Beyond T2 with three-electron density matrices: SnH₃⁺ with Sn–H at 2.5 Å, (6e, 7o)

The model geometry is planar D3h, with these bond lengths in Å: each Sn–H 1.69. From there Sn–H1, Sn–H2 and Sn–H3 are set to 2.5 Å, the pieces moving rigidly. H is the Coulomb Hamiltonian of 6 electrons in the 7 natural orbitals of a ¹A₁ CASSCF/def2-SVP (core potential on Sn) solution, with 9 inner orbitals (4 a₁, 1 a₂, 2 b₁, 2 b₂) kept full. This finite model is defined by its integrals in double precision, and its lower bounds say nothing about the continuum.

Orbitals (C2v labels; main atomic weights):
1 (a₁): Sn 5s
2 (a₁): σ(Sn–H1); H1 1s 41%, Sn 5p 38%
3 (b₂): σ(Sn–H2, Sn–H3); H2/H3 1s 61%, Sn 5p 38%
4 (a₁): σ*(Sn–H); H 1s 89%, Sn 5s 11%
5 (a₁): σ*(Sn–H1); Sn 5p 59%, H1 1s 26%
6 (b₂): σ*(Sn–H2, Sn–H3); Sn 5p 59%, H2/H3 1s 38%
7 (b₁): Sn 5pπ

The determinant Φ with occupations |2220000⟩ lies at −214.5276 hartree. E is H's lowest singlet eigenvalue, in millihartree (mEh) from there, and −E will be called the correlation energy. How much of the gap that the two-electron conditions leave do the four three-electron conditions close, and which of them matter?

Energy bounds are rounded outwards (lower ones down, upper ones up). The gaps and percentages that follow come from the printed numbers, except the last sentence's shares, which are rounded to add up to 100%.

⟨H⟩ is linear in the one- and two-electron density matrices (the moments), so its minimum under conditions that every state obeys is a lower bound, here certified in interval arithmetic. The minimizing moments are called the optimum. With annihilators a, occupations n = a†a and their total N, ⟨B†B⟩ ≥ 0 for any linear combination B of monomials aa (D), a†a† (Q) or a†a (G). For aaa (T1) or a†aa (T2), the three-electron terms cancel in ⟨B†B + BB†⟩ ≥ 0. The moments are spin-invariant, and obey the sum rules ⟨X(N − 6)⟩ = ⟨XS_z⟩ = 0 for X = 1 or a†a.

Full CI (152 ¹A₁ functions) gives a state Ψ with the leading weights |2220000⟩ 0.683, |2202000⟩ 0.069, |2022000⟩ 0.069, |2111010⟩ 0.047, |2201100⟩ 0.024, |2021100⟩ 0.024. Ψ proves E ≤ −153.9625 and is numerically exact, so a lower bound's gap to that is its own slack. With two-electron moments alone:
conditions | E ≥ | gap | gap over −E | seconds
DQG | −170.13 | 16.1675 | 11% | 0.09
DQG+T1 | −161.73 | 7.7675 | 5.0% | 0.2
DQG+T1+T2 | −154.747 | 0.7845 | 0.51% | 0.9

T1 and T2 each ask only that a sum of two squares be positive. With three-electron moments as further unknowns, each square can be held positive alone: ⟨B†B⟩ ≥ 0 for B of type aaa (D3) and a†a†a† (Q3), which add up to T1, and a†aa (E3) and a†a†a (F3), which add up to T2. The sum rules, now also with X = a†a†aa, tie the 20 electron triples to the 15 pairs. The unknowns grow from 245 to 2,255, and the new conditions are matrices of these sizes, by spatial symmetry.
operators | a₁ | a₂ | b₁ | b₂
D3, Q3, spin 1/2 | 40 | 16 | 20 | 36
D3, Q3, spin 3/2 | 8 | 8 | 7 | 12
E3, F3, spin 1/2 | 124 | 48 | 61 | 110
E3, F3, spin 3/2 | 48 | 24 | 27 | 48

Each line below adds some of them to DQG+T1+T2. An eigenvalue is the least value of a condition's mean square over B with coefficients of norm 1, and the last column has those below −10⁻⁵ of the conditions left out, at the optimum found. That optimum is uncertified. Its three-electron moments do not enter ⟨H⟩ and need not be unique, so one violated inequality can sometimes be mended at no cost, even where the whole condition cannot.
added | E ≥ | gap over −E | share of the DQG+T1+T2 gap closed | seconds | eigenvalues
D3 and Q3 | −154.717 | 0.49% | 3.8% | 10 | E3 −0.0074, F3 −0.0078
E3 | −154.166 | 0.13% | 74% | 11 | D3 −0.00010, Q3 −0.00051, F3 −0.0015
F3 | −154.417 | 0.30% | 42% | 11 | D3 −0.0058, Q3 −0.00005, E3 −0.0085
E3 and F3 | −153.9961 | 0.022% | 96% | 12 | D3 −0.00007
all four | −153.9882 | 0.017% | 97% | 14 | –

With D3 and Q3, the optimum violates F3, for example on orbitals 4 [σ*(Sn–H)] and 7 [Sn 5pπ]. For B = a†₄↑a†₇↑a₇↓, B†B = (1−n₄↑)(1−n₇↑)n₇↓ = n₇↓ − n₄↑n₇↓ − n₇↑n₇↓ + n₄↑n₇↑n₇↓ has the rounded mean 0.0000 in Ψ, but −0.0004 in that optimum. T2 lets this pass, because the optimum's ⟨BB†⟩ is just large enough to make up for it. Imposing this inequality alone gains next to nothing.

With F3, the optimum violates E3, for example on orbitals 1 [Sn 5s], 4 [σ*(Sn–H)], 6 [σ*(Sn–H2, Sn–H3)] and 7 [Sn 5pπ]. Take B₁ = a†₇↑a₆↑a₄↑, B₂ = a†₆↓a₇↓a₄↑ and B₃ = a†₆↓a₇↓a₁↑.
rounded mean of | Ψ | optimum
B₁†B₁ = n₄↑n₆↑(1−n₇↑) = n₄↑n₆↑ − n₄↑n₆↑n₇↑ | 0.0102 | 0.0103
B₂†B₂ = n₄↑(1−n₆↓)n₇↓ | 0.0023 | 0.0032
B₃†B₃ = n₁↑(1−n₆↓)n₇↓ | 0.0006 | 0.0007
B₁†B₂ = n₄↑a†₆↑a†₆↓a₇↓a₇↑ | 0.0010 | 0.0045
B₁†B₃ = a†₄↑a†₆↑a₇↑a†₆↓a₇↓a₁↑ = a†₄↑a†₆↑a†₆↓a₇↓a₇↑a₁↑ | −0.0004 | 0.0010
B₂†B₃ = (1−n₆↓)n₇↓a†₄↑a₁↑ | −0.0012 | −0.0016
For B = B₁ − 2B₂ − 2B₃, the last column gives ⟨B†B⟩ = 0.0103 + 4×0.0032 + 4×0.0007 − 4×0.0045 − 4×0.0010 − 8×0.0016 = −0.0089, against 0.0098 in Ψ. T2 lets this pass, because the optimum's ⟨BB†⟩ is about 0.10, which makes up for it. Imposing this 3×3 block alone gives E ≥ −154.414, closing 0.7% of the gap of that rung.

The optima can be compared with Ψ. In this selection, n with no arrow counts both spins, and S is an orbital's spin.
rounded mean of | Ψ | all four | DQG+T1+T2 | DQG
n₁ | 1.943 | 1.942 | 1.940 | 1.911
n₂, n₃ | 1.686 | 1.686 | 1.684 | 1.690
n₄ | 0.441 | 0.441 | 0.443 | 0.428
n₅, n₆ | 0.110 | 0.110 | 0.111 | 0.120
n₇ | 0.024 | 0.024 | 0.025 | 0.043
a†₄↑a†₄↓a₂↓a₂↑ | −0.228 | −0.228 | −0.227 | −0.242
a†₇↑a†₇↓a₁↓a₁↑ | −0.100 | −0.100 | −0.100 | −0.133
a†₅↑a†₅↓a₂↓a₂↑ | −0.087 | −0.088 | −0.089 | −0.113
S₄·S₅ | −0.041 | −0.041 | −0.042 | −0.052
S₂·S₃ | −0.038 | −0.038 | −0.039 | −0.043

So −153.9882 ≤ E ≤ −153.9625. The three-electron conditions divide the gap by about 0.7845/0.0257 = 31, for 16 times the run time. What is left is the sum of the certificate's squares in Ψ. In the one found, before rounding, E3 holds 46%, F3 holds 45% and D3 holds 9%.